Delsarte–Yudin bounds for 159 particles on the sphere S⁴ with the softened repulsion 1/(r² + 0.6)

N = 159 classical particles lie on the unit sphere in ℝ⁵, and r is the chord between two. The energy E sums 1/(r² + 0.6) over all 12561 pairs, and E₀ is its minimum.

Bounds are rounded outwards (lower ones down, upper ones up). Gaps come from the printed bounds, and shares of the gap are rounded so that they add up.

With t = x·y = 1 − r²/2, a pair has f(t) = 1/(2.6 − 2t). The zonal polynomials of S⁴ are P₁ = t, P₂ = (5t² − 1)/4, P₃ = (7t³ − 3t)/4, P₄ = (21t⁴ − 14t² + 1)/8, P₅ = (33t⁵ − 30t³ + 5t)/8, P₆ = (429t⁶ − 495t⁴ + 135t² − 5)/64, … By the addition theorem, each structure factor S_k = 1 + (2/159) Σ_pairs P_k(t) is a sum of squares. For h = Σ c_k P_k,
E = 12640.5 c₀ − 79.5 h(1) + Σ_pairs (f − h) + 79.5 Σ_(k≥1) c_k S_k,
so E₀ ≥ 12640.5 c₀ − 79.5 h(1) if h ≤ f and c₁, c₂, … ≥ 0.

Where should h touch f? The uniform moments are ⟨t^j⟩ = 0, 1/5, 0, 3/35, 0, 1/21, 0, 1/33, 0, … If S₁ to S_m vanished, a particle's 158 partners would have Σ t^j = 159⟨t^j⟩ − 1 = −1, 154/5, −1, 442/35, −1, 46/7, −1, 42/11, −1, … up to j = m. Rule m, the Gauss or Radau quadrature for these sums, puts w partners at each root t of a polynomial. As f's derivatives are nonnegative, its Hermite interpolant there is an h ≤ f. Each has c_k ≥ 0, and proves E₀ ≥ 79.5 Σ w f. The last column is the rule's own 1 + Σ w P_(m+1)(t), which no real configuration can make negative. All entries are calculated from the unrounded t and w.
m | polynomial | t (w) | f(t) | lower bound | S_(m+1)
1 | 158t + 1 | −0.006 (158) | 0.3828 | 4807 | −38
2 | (t + 1)(785t − 149) | −1 (26.05), 0.190 (131.95) | 0.2174, 0.4504 | 5174 | −42
3 | 765t² + 20t − 149 | −0.455 (77.79), 0.428 (80.21) | 0.2850, 0.5737 | 5420 | −17
4 | (t + 1)(1043t² − 258t − 149) | −1 (7.67), −0.274 (90.15), 0.521 (60.18) | 0.2174, 0.3177, 0.6422 | 5481.3 | −19
5 | 973t³ + 70t² − 397t − 10 | −0.664 (35.41), −0.025 (82.73), 0.617 (39.85) | 0.2546, 0.3773, 0.7317 | 5517.0 | −9.1
6 | (t + 1)(2709t³ − 623t² − 903t + 89) | −1 (2.96), −0.525 (49.14), 0.095 (74.56), 0.660 (31.33) | 0.2174, 0.2740, 0.4149, 0.7809 | 5526.40 | −8.9
7 | 2289t⁴ + 420t³ − 1386t² − 140t + 89 | −0.778 (16.83), −0.324 (56.26), 0.222 (60.74), 0.697 (24.18) | 0.2406, 0.3079, 0.4637, 0.8287 | 5530.85 | −3.9
8 | (t + 1)(2937t⁴ − 228t³ − 1602t² + 76t + 89) | −1 (1.25), −0.682 (25.09), −0.226 (56.48), 0.276 (53.57), 0.710 (21.62) | 0.2174, 0.2523, 0.3276, 0.4884, 0.8473 | 5531.751 | −1.9
9 | 1782t⁵ + 1155t⁴ − 1200t³ − 630t² + 130t + 35 | −0.884 (5.24), −0.598 (27.98), −0.176 (53.63), 0.296 (50.26), 0.713 (20.89) | 0.2289, 0.2634, 0.3388, 0.4981, 0.8525 | 5531.901 | 4.0
At m = 10, the rule has a root outside (−1, 1). Rule 9 has S₁₁ = 6.2, S₁₂ = −2.8, S₁₃ = −2.4, S₁₄ = 2.6, S₁₅ = 0.95.

For an explicit h of degree 5, round the nodes to −0.7, −0.7, 0, 0, 0.6, 0.6 (doubled where h is tangent). Calculated unrounded and shown to 5 decimals, f's divided differences are
order 0: 0.25, 0.25, 0.38462, 0.38462, 0.71429, 0.71429
order 1: 0.125, 0.19231, 0.29586, 0.54945, 1.02041
order 2: 0.09615, 0.14793, 0.42265, 0.78493
order 3: 0.07396, 0.21133, 0.60379
order 4: 0.10566, 0.3019
order 5: 0.15095
h = 0.25 + 0.125(t + 0.7) + 0.09615(t + 0.7)² + 0.07396(t + 0.7)²t + 0.10566(t + 0.7)²t² + 0.15095(t + 0.7)²t²(t − 0.6)
= 0.38462 + 0.29586t + 0.2071t² + 0.16906t³ + 0.22642t⁴ + 0.15095t⁵
= 0.44544 + 0.40425 P₁ + 0.28644 P₂ + 0.17502 P₃ + 0.08626 P₄ + 0.03659 P₅.
Here f − h = (t + 0.7)²t²(t − 0.6)² f⁽⁶⁾(ξ)/720 ≥ 0, h(1) = 1.434 and E₀ ≥ 5516.

Rule 9 violates S₁₂ ≥ 0. Linear programs go further, with h ≤ f proved in interval arithmetic.
degree | k > 9 held at S_k ≈ 0 | nearest shells t (w) with w ≥ 0.01, uncertified | lower bound | next S_k ≤ −0.002 (k ≤ 28) | seconds
12 | 12 | −0.161 (51.58), 0.3 (49.51), 0.714 (20.79) | 5531.913 | S₁₃ = −4.4 | 0.08
13 | 12, 13 | −0.068 (35.45), 0.313 (46), 0.715 (20.5) | 5531.942 | S₁₄ = −2.2 | 0.09
14 | 12, 13, 14 | 0.016 (27.56), 0.325 (42.32), 0.716 (20.31) | 5531.957 | S₁₅ = −1.3 | 0.09
15 | 12, 13, 14, 15 | 0.067 (25.22), 0.334 (39.48), 0.716 (20.21) | 5531.963 | S₁₉ = −0.66 | 0.09
28 | 12, 13, 14, 15, 19 | 0.081 (24.18), 0.335 (38.83), 0.716 (20.19) | 5531.963 | – | 0.1

The best of 256 numerical descents has, numerically, 72 kinds of site, with t from −1 to 0.791. Its verified energy gives 5531.963 ≤ E₀ ≤ 5532.242. Random positions average 5626.79, so the correlation energy (the amount that the upper bound saves) is 94.55. Relative to the correlation energy, the gap is 767% at degree 1, 379% at 2, 119% at 3, 54% at 4, 16% at 5, 6.2% at 6, 1.5% at 7, 0.52% at 8, 0.36% at 9, 0.35% at 12, 0.32% at 13, 0.30% at 14, 0.30% at 15 and 0.30% at 28.

Of the remaining gap of 0.279, Σ (f − h) supplies 26.9% (all shares are uncertified, and from unrounded values). Here the trial's pairs are assigned to the relaxed optimum's nearest shell in t:
r | partners, relaxed | partners, trial | share of gap
0.753 | 20.2 | 20.98 | 23.4%
1.153 | 38.8 | 40.11 | 3.0%
1.356 | 24.2 | 24.64 | 0.1%
1.562 | 34.5 | 22.45 | under 0.1%
1.642 | 14.1 | 26.6 | under 0.1%
1.790 | 13.2 | 5.94 | under 0.1%
1.869 | 11.8 | 16.24 | under 0.1%
1.989 | 1.25 | 1.03 | 0.4%
The S_k supply 73.1%, with 9.0% from those that the next table leaves out. Forbidding P_k at degree 28 adds the last column to the relative gap. A 0 means zero within the solvers' tolerance.
k | c_k | relaxed S_k | trial S_k | share of gap | loss
1 | 0.411 | 0 | 1.6×10⁻⁹ | under 0.1% | 2100%
2 | 0.303 | 0 | 7.6×10⁻⁷ | under 0.1% | 635%
7 | 0.0152 | 0 | 0.0086 | 3.7% | 4.6%
8 | 0.00547 | 0 | 0.30 | 47.5% | 0.70%
9 | 0.00123 | 0 | 0.15 | 5.4% | 0.066%
10 | 0 | 5.7 | 5.7 | 0% | 0
11 | 0 | 1.7 | 0.11 | 0% | 0
12 | 0.000270 | 0 | 0.97 | 7.5% | 0.039%

No slack term can exceed the gap, so a ground state has S₁ ≤ 0.279/(79.5c₁) ≤ 0.0086, or |Σx| ≤ 1.2.